Magnetization curves of an Ising model on the fcc lattice, with J₁, J₃, J₄ and J₅

The infinite fcc lattice consists of the integer points (x, y, z) with x + y + z even, with metric R² = x² + y² + z². Each site has a spin σ = ±1, and H = Σ J σᵢσⱼ, counting each pair once, with couplings labelled by symmetry class.

class | R² | example | pairs per site
1 | 2 | (0,0,0) to (1,1,0) | 6
3 | 6 | (0,0,0) to (2,1,1) | 12
4 | 8 | (0,0,0) to (2,2,0) | 6
5 | 10 | (0,0,0) to (3,1,0) | 12

Bound the least energy per site E₀ at each magnetization M from 0 to 1, for (J₁, J₃, J₄, J₅) = (4, 1, −2, 2), (6, −5, 5, 2), (5, −3, −1, 2), (5, 1, 1, 1), (6, −2, 1, −1) and (8, −1, 1, 1).

With spatial averages M = ⟨σ⟩ and C = ⟨σᵢσⱼ⟩, the energy per site is E = 6J₁C₁ + 12J₃C₃ + 6J₄C₄ + 12J₅C₅. An inequality that holds in every state of a small cluster can be averaged over all the cluster's symmetry images. That makes it a linear constraint on these moments in any configuration, periodic or not. Below, a, b, c, … are the values on a cluster's sites, in order, and brackets give the classes of their pairs. Coexisting domains of two structures attain the chord between their points (M, E). Kanamori's method proves a chord to be E₀ by writing E minus the chord as a sum of nonnegative terms.

For (4, 1, −2, 2), E = 24C₁ + 12C₃ − 12C₄ + 24C₅. A search of periodic cells suggests these structures, with moments (M, C₁, C₃, C₄, C₅):
I: σ = −1 only where y ≡ 0 mod 2 (2-site cell, L1₀ order); (0, −1/3, −1/3, 1, −1/3); E = −32
II: σ = −1 only at (0,0,0), with periods (2,0,0), (0,2,0), (0,0,2) (4-site cell, L1₂ order); (1/2, 0, 0, 1, 0); E = −12
III: σ = +1 everywhere; (1, 1, 1, 1, 1); E = 48

On the right triangle a (1,−1,0), b (0,0,0), c (3,1,0) [ab in class 1; ac in 4; bc in 5], ⟨(a+b−c)²⟩ = 3 + 2C₁ − 2C₄ − 2C₅ ≥ 1, as the sum is odd, so L₁ = 1 + C₁ − C₄ − C₅ ≥ 0.
On the tetrahedron a (1,−1,0), b (0,2,0), c (−1,0,1), d (2,1,1) [ac, ad, bc, bd in 3; ab, cd in 5], ⟨(a+b+c+d−1)²⟩ = 5 − 8M + 8C₃ + 4C₅ ≥ 1, so L₂ = 1 − 2M + 2C₃ + C₅ ≥ 0.
On the tetrahedron a (0,0,0), b (3,1,0), c (3,0,1), d (0,1,1) [ad, bc in 1; ab, ac, bd, cd in 5], ⟨(a+b+c+d−1)²⟩ = 5 − 8M + 4C₁ + 8C₅ ≥ 1, so L₃ = 1 − 2M + C₁ + 2C₅ ≥ 0.
Chord I–II is exact, as E − (40M − 32) = 10L₁ + 6L₂ + 14L₃ + 2(1 − C₄) ≥ 0.
On (0,0,0), (3,1,0) [in class 5], L₄ = ⟨(1−a)(1−b)⟩ = 1 − 2M + C₅ ≥ 0.
On (0,0,0), (2,1,1) [in class 3], L₅ = ⟨(1−a)(1−b)⟩ = 1 − 2M + C₃ ≥ 0.
On (0,0,0), (1,1,0) [in class 1], L₆ = ⟨(1−a)(1−b)⟩ = 1 − 2M + C₁ ≥ 0.
Chord II–III is exact, as E − (120M − 72) = 12L₁ + 36L₄ + 12L₅ + 12L₆ ≥ 0.

So in a field, with energy E − hM, M = 0 for 0 < h < 40, M = 1/2 for 40 < h < 120 and M = 1 for h > 120. A linear program at fixed M also bounds E₀, starting from the range that the one-site moment leaves each term alone (Fréchet's inequalities). The table gives its bound at the M of I and II as larger clusters are admitted, and the worst gap there, relative to the 32 by which I beats a random arrangement with the same M, which has E = 0.

M | 0 | 1/2 | gap
each term alone (Fréchet) | −72 | −12 | 125%
plus L on ≤ 3 sites | −72 | −12 | 125%
plus L on ≤ 4 sites | −32 | −12 | 0

For (6, −5, 5, 2), E = 36C₁ − 60C₃ + 30C₄ + 24C₅. The candidates are:
IV: σ = −1 only where 2x + z ≡ 0, 1 mod 4 (4-site cell, chalcopyrite-like order); (0, −1/3, 1/3, −1/3, −1/3); E = −50
V: σ = −1 only at (0,0,0), (0,3,1), (1,1,2), (1,2,3), with periods (2,0,0), (0,4,0), (0,0,4) (16-site cell); (1/2, 1/12, 5/12, 0, 1/12); E = −20
III: M = 1, E = 30

On the regular tetrahedron a (0,0,0), b (2,2,0), c (2,0,2), d (0,2,2) [all pairs in class 4], ⟨(a+b+c+d−1)²⟩ = 5 − 8M + 12C₄ ≥ 1, so L₇ = 1 − 2M + 3C₄ ≥ 0.
On the tetrahedron a (0,1,−1), b (0,0,0), c (3,1,0), d (1,2,1) [ab in 1; ad, bd, cd in 3; ac, bc in 5], ⟨(a+b+c−d−1)²⟩ = 5 − 4M + 2C₁ − 6C₃ + 4C₅ ≥ 1, so L₈ = 2 − 2M + C₁ − 3C₃ + 2C₅ ≥ 0.
On the tetrahedron a (0,−1,−1), b (2,0,0), c (1,1,0), d (1,0,1) [bc, bd, cd in 1; ab, ac, ad in 3], ⟨(b+c+d−a−1)²⟩ = 5 − 4M + 6C₁ − 6C₃ ≥ 1, so L₉ = 2 − 2M + 3C₁ − 3C₃ ≥ 0.
Chord IV–V is exact, as E − (60M − 50) = 10L₇ + 12L₈ + 8L₉ ≥ 0.
On (0,0,0), (2,2,0) [in class 4], L₁₀ = ⟨(1−a)(1−b)⟩ = 1 − 2M + C₄ ≥ 0.
Chord V–III is exact, as E − (100M − 70) = 12L₈ + 8L₉ + 30L₁₀ ≥ 0.
So M = 0 for 0 < h < 60, M = 1/2 for 60 < h < 100 and M = 1 for h > 100. At M = 0 the linear program's bound, with Fréchet's inequalities always kept, drops from −50 to −70 without L₇, −74 without L₈ and −214/3 without L₉. No other single L matters there.

For (5, −3, −1, 2), E = 30C₁ − 36C₃ − 6C₄ + 24C₅. The candidates are:
IV: M = 0, E = −28
VI: σ = −1 only where 2x + z ≡ 0 mod 4 (4-site cell, D0₂₂ order); (1/2, 0, 1/3, 1/3, 0); E = −14
III: M = 1, E = 12

On a (2,1,−1), b (0,0,0), c (2,2,0), d (1,0,1), e (0,1,1) [ac, bd, be, de in 1; ab, ad, cd, ce in 3; ae, bc in 4], ⟨(b+d+e−a−c)²⟩ = 5 + 8C₁ − 8C₃ − 4C₄ ≥ 1, so L₁₁ = 1 + 2C₁ − 2C₃ − C₄ ≥ 0.
Chord IV–VI is exact, as E − (28M − 28) = 6L₃ + 6L₈ + 2L₉ + 6L₁₁ ≥ 0.
Chord VI–III is exact, as E − (52M − 40) = 8L₄ + 10L₆ + 8L₈ + 6L₁₁ ≥ 0.
So M = 0 for 0 < h < 28, M = 1/2 for 28 < h < 52 and M = 1 for h > 52. At M = 0 the linear program's bound drops from −28 to −36 without L₃, −40 without L₈ and −36 without L₁₁. No other single L matters there.

For (5, 1, 1, 1), E = 30C₁ + 12C₃ + 6C₄ + 12C₅. The candidates are:
I: M = 0, E = −12
VII: σ = −1 only where 3y + 2z ≡ 0, 2, 4, 6, 8 mod 12 (12-site cell); (1/6, −2/9, −2/9, 2/3, −2/9); E = −8
VIII: σ = −1 only where 3y + 2z ≡ 0, 1, 4, 8 mod 12 (12-site cell); (1/3, −1/9, 2/9, 0, −1/9); E = −2
II: M = 1/2, E = 6
IX: σ = −1 only where 3y + 2z ≡ 0, 4 mod 12 (12-site cell); (2/3, 1/3, 4/9, 4/9, 1/3); E = 22
X: σ = −1 only where 3y + 2z ≡ 0 mod 12 (12-site cell); (5/6, 2/3, 2/3, 2/3, 2/3); E = 40
III: M = 1, E = 60

On the regular tetrahedron a (0,0,0), b (1,1,0), c (1,0,1), d (0,1,1) [all pairs in class 1], ⟨(a+b+c+d−1)²⟩ = 5 − 8M + 12C₁ ≥ 1, so L₁₂ = 1 − 2M + 3C₁ ≥ 0.
On a (1,0,−1), b (0,1,−1), c (1,−1,0), d (2,0,0), e (−1,1,0), f (0,2,0), g (0,−1,1), k (−1,0,1), l (2,1,1), m (1,2,1), o (0,0,2), p (1,1,2) [ab, ac, ad, be, bf, cd, cg, dl, ef, ek, fm, gk, go, ko, lm, lp, mp, op in 1; ae, af, ag, al, bc, bd, bk, bm, ck, cl, co, dg, dm, dp, eg, em, eo, fk, fl, fp, gp, kp, lo, mo in 3; ak, am, bg, bl, ce, cp, df, do, ep, fo, gl, km in 4; ao, ap, bo, bp, cf, cm, de, dk, el, fg, gm, kl in 5], ⟨(a+b+c+d+e+f+g+k+l+m+o+p−1)²⟩ = 13 − 24M + 36C₁ + 48C₃ + 24C₄ + 24C₅ ≥ 1, so L₁₃ = 1 − 2M + 3C₁ + 4C₃ + 2C₄ + 2C₅ ≥ 0.
Chord I–VII is exact, as E − (24M − 12) = 3L₃ + 6L₁₂ + 3L₁₃ ≥ 0.
On the sites of L₁₃, ⟨(a+b+c+d+e+f+g+k+l+m+o+p−3)²⟩ = 21 − 72M + 36C₁ + 48C₃ + 24C₄ + 24C₅ ≥ 1, so L₁₄ = 5 − 18M + 9C₁ + 12C₃ + 6C₄ + 6C₅ ≥ 0.
Chord VII–VIII is exact, as E − (36M − 14) = 3L₃ + 6L₁₂ + L₁₄ ≥ 0.
On the sites of L₁₃, ⟨(a+b+c+d+e+f+g+k+l+m+o+p−5)²⟩ = 37 − 120M + 36C₁ + 48C₃ + 24C₄ + 24C₅ ≥ 1, so L₁₅ = 3 − 10M + 3C₁ + 4C₃ + 2C₄ + 2C₅ ≥ 0.
Chord VIII–II is exact, as E − (48M − 18) = 3L₃ + 6L₁₂ + 3L₁₅ ≥ 0.
On the sites of L₁₃, ⟨(a+b+c+d+e+f+g+k+l+m+o+p−7)²⟩ = 61 − 168M + 36C₁ + 48C₃ + 24C₄ + 24C₅ ≥ 1, so L₁₆ = 5 − 14M + 3C₁ + 4C₃ + 2C₄ + 2C₅ ≥ 0.
Chord II–IX is exact, as E − (96M − 42) = 6L₄ + 21L₆ + 3L₁₆ ≥ 0.
On the sites of L₁₃, ⟨(a+b+c+d+e+f+g+k+l+m+o+p−9)²⟩ = 93 − 216M + 36C₁ + 48C₃ + 24C₄ + 24C₅ ≥ 1, so L₁₇ = 23 − 54M + 9C₁ + 12C₃ + 6C₄ + 6C₅ ≥ 0.
Chord IX–X is exact, as E − (108M − 50) = 6L₄ + 21L₆ + L₁₇ ≥ 0.
Chord X–III is exact, as E − (120M − 60) = 12L₄ + 12L₅ + 30L₆ + 6L₁₀ ≥ 0.
So M = 0 for 0 < h < 24, M = 1/6 for 24 < h < 36, M = 1/3 for 36 < h < 48, M = 1/2 for 48 < h < 96, M = 2/3 for 96 < h < 108, M = 5/6 for 108 < h < 120 and M = 1 for h > 120. At M = 0 the linear program's bound drops from −12 to −14 without L₁₃. No other single L matters there.

For (6, −2, 1, −1), E = 36C₁ − 24C₃ + 6C₄ − 12C₅. The candidates are:
IV: M = 0, E = −18
XI: σ = −1 only where x − z ≡ 0 mod 3 (3-site cell); (1/3, −1/9, 1/3, −1/9, 1/9); E = −14
XII: σ = −1 only where 2x + z ≡ 0 mod 5 (5-site cell, D1ₐ order); (3/5, 1/5, 7/15, 1/5, 1/3); E = −34/5
III: M = 1, E = 6

On a (0,1,−1), b (2,1,−1), c (0,0,0), d (2,0,0), e (−1,1,0), f (0,2,0), g (2,2,0), k (0,1,1), l (2,1,1) [ac, ae, af, bd, bg, ce, ck, dl, ef, ek, fk, gl in 1; ab, ak, bl, cd, cf, dg, fg, kl in a further class 2, with R² = 4; ad, ag, bc, bf, cl, dk, fl, gk in 3; al, bk, cg, df in 4; be, de, eg, el in 5], ⟨(a−b+c−d+e+f−g+k−l)²⟩ = 9 + 24C₁ − 16C₃ − 8C₄ − 8C₅ ≥ 1, so L₁₈ = 1 + 3C₁ − 2C₃ − C₄ − C₅ ≥ 0.
Chord IV–XI is exact, as E − (12M − 18) = 6L₇ + 12L₁₈ ≥ 0.
On a (1,0,−1), b (0,1,−1), c (1,−1,0), d (0,0,0), e (2,0,0), f (−1,1,0), g (1,1,0), k (0,2,0), l (0,−1,1), m (−1,0,1), o (1,0,1), p (0,1,1), r (2,1,1), s (1,2,1), t (0,0,2), u (1,1,2), add these lines, whose means follow the arrows:
  −4(a + b + c + e + f + k + l + m + r + s + t + u) − 8(d + g + o + p) → −80M
  3(ac + ae + bf + bk + ce + fk + lm + lt + mt + rs + ru + su) + 2(ad + ag + bd + bg + cd + co + df + dg + dl + dm + do + dp + eg + eo + fp + gk + go + gp + gr + gs + kp + lo + mp + op + or + ot + ou + ps + pt + pu) → 96C₁
  −2(af + ak + al + ap + ar + bc + be + bm + bo + bs + cm + cp + cr + ct + dr + ds + du + el + ep + es + eu + fl + fo + fs + ft + gl + gm + gt + km + ko + kr + ku + lu + mu + rt + st) → −72C₃
  am + as + bl + br + cf + cu + ek + et + fu + kt + lr + ms → 12C₄
  −(at + au + bt + bu + ck + cs + ef + em + fr + kl + ls + mr) → −12C₅
Over 2¹⁶ states the least sum is −64, so L₁₉ = 16 − 20M + 24C₁ − 18C₃ + 3C₄ − 3C₅ ≥ 0.
On a (0,−1,−1), b (−1,0,−1), c (1,0,−1), d (0,1,−1), e (−1,−1,0), f (1,−1,0), g (−2,0,0), k (0,0,0), l (2,0,0), m (−1,1,0), o (1,1,0), p (0,2,0), r (0,−1,1), s (−1,0,1), t (1,0,1), u (0,1,1), v (0,0,2), add:
  −3(d + m + o + p + r + s + t + v) − 6(k + u) → −36M
  2(ak + ku) + ab + ac + ae + af + be + bk + cf + ck + dk + dm + do + dp + ek + fk + km + ko + kr + ks + kt + mp + mu + op + ou + pu + rs + rt + rv + su + sv + tu + tv + uv → 36C₁
  −(ag + al + bp + cp + ev + fv) → −6C₃
  2pv + gp + gv + lp + lv → 6C₄
  −(bl + bv + cg + cv + el + ep + fg + fp) − 2(ap + av) → −12C₅
  du + mo + ru + st − (gk + kl + kp + kv) → 0, in class 2
Over 2¹⁷ states the least sum is −20, so L₂₀ = 10 − 18M + 18C₁ − 3C₃ + 3C₄ − 6C₅ ≥ 0.
On a cluster of 18 sites, optimized weights (not listed), checked on all 2¹⁸ states, give L₂₁ = 16 − 16M + 25C₁ − 17C₃ + 6C₄ − 14C₅ ≥ 0.
Chord XI–XII is exact, as E − (27M − 23) = (3/2)L₉ + (3/7)L₁₉ + (2/7)L₂₀ + (9/14)L₂₁ ≥ 0.
Chord XII–III is exact, as E − (32M − 26) = (36/7)L₆ + (22/7)L₉ + (6/7)L₁₀ + (6/7)L₂₁ ≥ 0.
So M = 0 for 0 < h < 12, M = 1/3 for 12 < h < 27, M = 3/5 for 27 < h < 32 and M = 1 for h > 32. At M = 0 the linear program's bound drops from −18 to −111/5 without L₇ and −22 without L₁₈. No other single L matters there.

For (8, −1, 1, 1), E = 48C₁ − 12C₃ + 6C₄ + 12C₅. The candidates are:
IV: M = 0, E = −26
XIII: σ = −1 only at (0,0,0), (1,3,0), (3,3,0), (0,1,1), (2,1,1), (0,0,2), (1,3,2), (3,3,2), (2,1,3), (1,2,3), (3,2,3), with periods (4,0,0), (0,4,0), (0,0,4) (32-site cell); (5/16, −1/8, 7/24, −1/8, −1/8); E = −47/4
VI: M = 1/2, E = −2
XIV: σ = −1 only at (0,0,0), (2,1,1), (2,3,1), (0,0,2), (1,2,3), (3,2,3), with periods (4,0,0), (0,4,0), (0,0,4) (32-site cell); (5/8, 1/4, 1/2, 1/4, 1/4); E = 21/2
III: M = 1, E = 54

On a (1,−1,0), b (2,0,0), c (−1,1,0), d (0,2,0), e (0,−1,1), f (−1,0,1), g (2,1,1), k (1,2,1), l (1,−1,2), m (2,0,2), o (−1,1,2), p (0,2,2), add:
  −3(a + b + c + d + l + m + o + p) − 8(e + f + g + k) → −56M
  2(ae + bg + cf + dk + ef + el + fo + gk + gm + kp) + ab + cd + lm + op → 24C₁
  −2(am + bl + cp + do) → −8C₃
  2(eg + fk) + ac + bd + lo + mp → 8C₄
  4(ek + fg) + 2(ak + bf + cg + de + ep + fm + go + kl) + ad + bc + lp + mo → 28C₅
Over 2¹² states the least sum is −28, so L₂₂ = 7 − 14M + 6C₁ − 2C₃ + 2C₄ + 7C₅ ≥ 0.
Chord IV–XIII is not proved: E − ((228/5)M − 398/15) = (13/15)L₃ + (26/15)L₇ + (56/15)L₈ + (41/3)L₁₂ + (2/5)L₂₂ ≥ 0 falls 8/15 short.
On a cluster of 19 sites, optimized weights (not listed), checked on all 2¹⁹ states, give L₂₃ = 73 − 128M + 96C₁ − 42C₃ + 21C₄ + 24C₅ ≥ 0.
Chord XIII–VI is not proved: E − (52M − 2038/71) = (42/71)L₇ + (156/71)L₉ + (636/71)L₁₂ + (108/71)L₂₂ + (4/71)L₂₃ ≥ 0 falls 50/71 short, at moments (26/71, −19/213, 1/3, −19/213, −5/71) for which no structure was found.
Chord VI–XIV is exact, as E − (100M − 52) = 6L₄ + 15L₆ + 8L₉ + 3L₁₆ ≥ 0.
Chord XIV–III is exact, as E − (116M − 62) = 4L₄ + 44L₆ + 4L₈ + 6L₁₀ ≥ 0.
So M = 5/8 for 100 < h < 116 and M = 1 for h > 116. This leaves out the structures next to an unproved chord.

The searches whose results were kept took 7 s.